Is there a gap in a qutrit chain with the moves 01 ↔ 10, 02 ↔ 11 and 12 ↔ 21?

Each site of an infinite chain has the states |0⟩, |1⟩, |2⟩, and H = Σhᵢ, where hᵢ acts on 2 consecutive sites as P₁ + P₂ + P₃ + (1/2)P₄, with orthogonal projectors on
P₁: |01⟩ − 2|10⟩
P₂: 2|02⟩ − 3|11⟩
P₃: |12⟩ − |21⟩
P₄: |22⟩
Bound Δ, the infimum of the positive spectrum over all finite defects and domain walls between zero-energy states.

All bounds are rounded outwards (lower ones down, upper ones up). The percentage width comes from the printed bounds, as does the percentage after “at least”, which is rounded down.

The moves conserve the count N(1) + 2N(2). Up to period 3, the repeating pattern on which no term acts is 0.

Upper bounds. H maps a finite defect in such patterns only to other shapes and positions of it, and any positive level among these is at least Δ (z is the Bloch phase per step, tried at ±1). A search of hundreds of defects for low levels gave these examples:
- …000 1 000… only hops, in steps of 1. On it 5H = 5 − 2z − 2z⁻¹. At z = 1 this is 1/5.
- …000 2 000… reaches more than 1000 shapes. Keeping 3, 10, 40, 200, 1000 of them, always adding the narrowest neighbour (widths up to 3, 10, 40, 200, 1000), and minimizing ⟨H²⟩/⟨H⟩, which ignores zero modes, gives Δ ≤ 0.168, 0.1189, 0.1188, 0.1188, 0.1188, the last at z = 1.

On 3 sites, h₁+h₂ splits the strings on which it acts into connected classes:
001 010 100: [[1,−2,0], [−2,5,−2], [0,−2,4]]/5, eigenvalues 0, 3/5, 7/5
002 011 020 101 110: [[20,−30,0,0,0], [−30,58,0,−26,0], [0,0,20,0,−30], [0,−26,0,65,−26], [0,0,−30,−26,97]]/65, characteristic polynomial x(4225x⁴ − 16900x³ + 21749x² − 9698x + 948), eigenvalues 0, 0.134, 0.680, 1.32, 1.87
012 021 102 111: [[91,−65,−52,0], [−65,105,0,−60], [−52,0,144,−60], [0,−60,−60,180]]/130, characteristic polynomial 1690x⁴ − 6760x³ + 8485x² − 3450x + 36, eigenvalues 0.0107, 0.975, 1.02, 1.99
022 112 121 202 211: [[21,−12,0,0,0], [−12,31,−13,0,0], [0,−13,26,0,−13], [0,0,0,8,−12], [0,0,−13,−12,31]]/26, characteristic polynomial 1352x⁵ − 6084x⁴ + 9334x³ − 5655x² + 1170x − 36, eigenvalues 0.0370, 0.339, 0.768, 1.45, …
120 201 210: [[5,0,−5], [0,2,−4], [−5,−4,13]]/10, characteristic polynomial x(5x² − 10x + 3), eigenvalues 0, (5 − √10)/5, (5 + √10)/5
122 212 221: [[2,−1,0], [−1,2,−1], [0,−1,2]]/2, characteristic polynomial (x − 1)(2x² − 4x + 1), eigenvalues (2 − √2)/2, 1, (2 + √2)/2
220: 1/2
222: 1

Lower bounds. Let εₘ be the least nonzero level of m consecutive terms with open ends. Terms more than 1 apart commute, so their products are ≥ 0, and ‖h‖ ≤ 1. Squaring the block and adding its translates, as Knabe did, then gives Δ ≥ (mεₘ − 1)/(m − 1), which no length below makes positive. More flexibly, a semidefinite program makes Σᵢⱼhᵢhⱼ/(m − |i − j|) − γΣhᵢ/m + Y⊗1 − 1⊗Y ≥ 0 on the block, where Y acts on the excited states of m − 1 terms, within each class of strings that they connect. Over all translates Y cancels and only distant products are missing, so H² ≥ γH and Δ ≥ γ.
m | largest matrix | εₘ ≥ | in the class of | unknowns in Y | γ | seconds
2 | 5 | 0.0107 | 012 | 4 | fails (≈ −0.87) | 0.02
3 | 12 | 0.00276 | 0220 | 49 | fails (≈ −0.037) | 0.03
4 | 30 | 0.000184 | 02200 | 362 | 0.0944 | 0.2
5 | 76 | 0.00001 | 022000 | 2611 | 0.1096 | 5
6 | 196 | 0.0000007 | 0220000 | – | not run | 0.1

What mattered at m = 4. Each version of that inequality is limited by a worst block state (uncertified), whose products at distance 0, 1, … add up to about the best γ, in units of its energy. With Y = 0 it has <1, 4, 51, 45% of its energy on successive terms, whereas Y forces equal shares.
version | % of its energy in the leading parts of h | products by distance | γ
Y = 0 | P₂: 63, P₁: 24, P₃: 13 | 1.000, −1.337, 0.036, 0.001 | none
no products beyond distance 1 | P₁: 54, P₂: 29, P₃: 16, P₄: 1 | 0.996, −1.133 | none
full | P₁: 70, P₂: 28, P₃: 2, the rest: <1 | 0.9993, −0.9228, 0.0150, 0.0030 | 0.0944

So 0.1096 ≤ Δ ≤ 0.1188, a width of 7.7% of the upper bound. The level ε₆ ≤ 0.0000008, with 30, 54, 14, 2, <1, ≈0% of its energy on successive terms, lies at least 99% below Δ: the ends put it inside the bulk gap.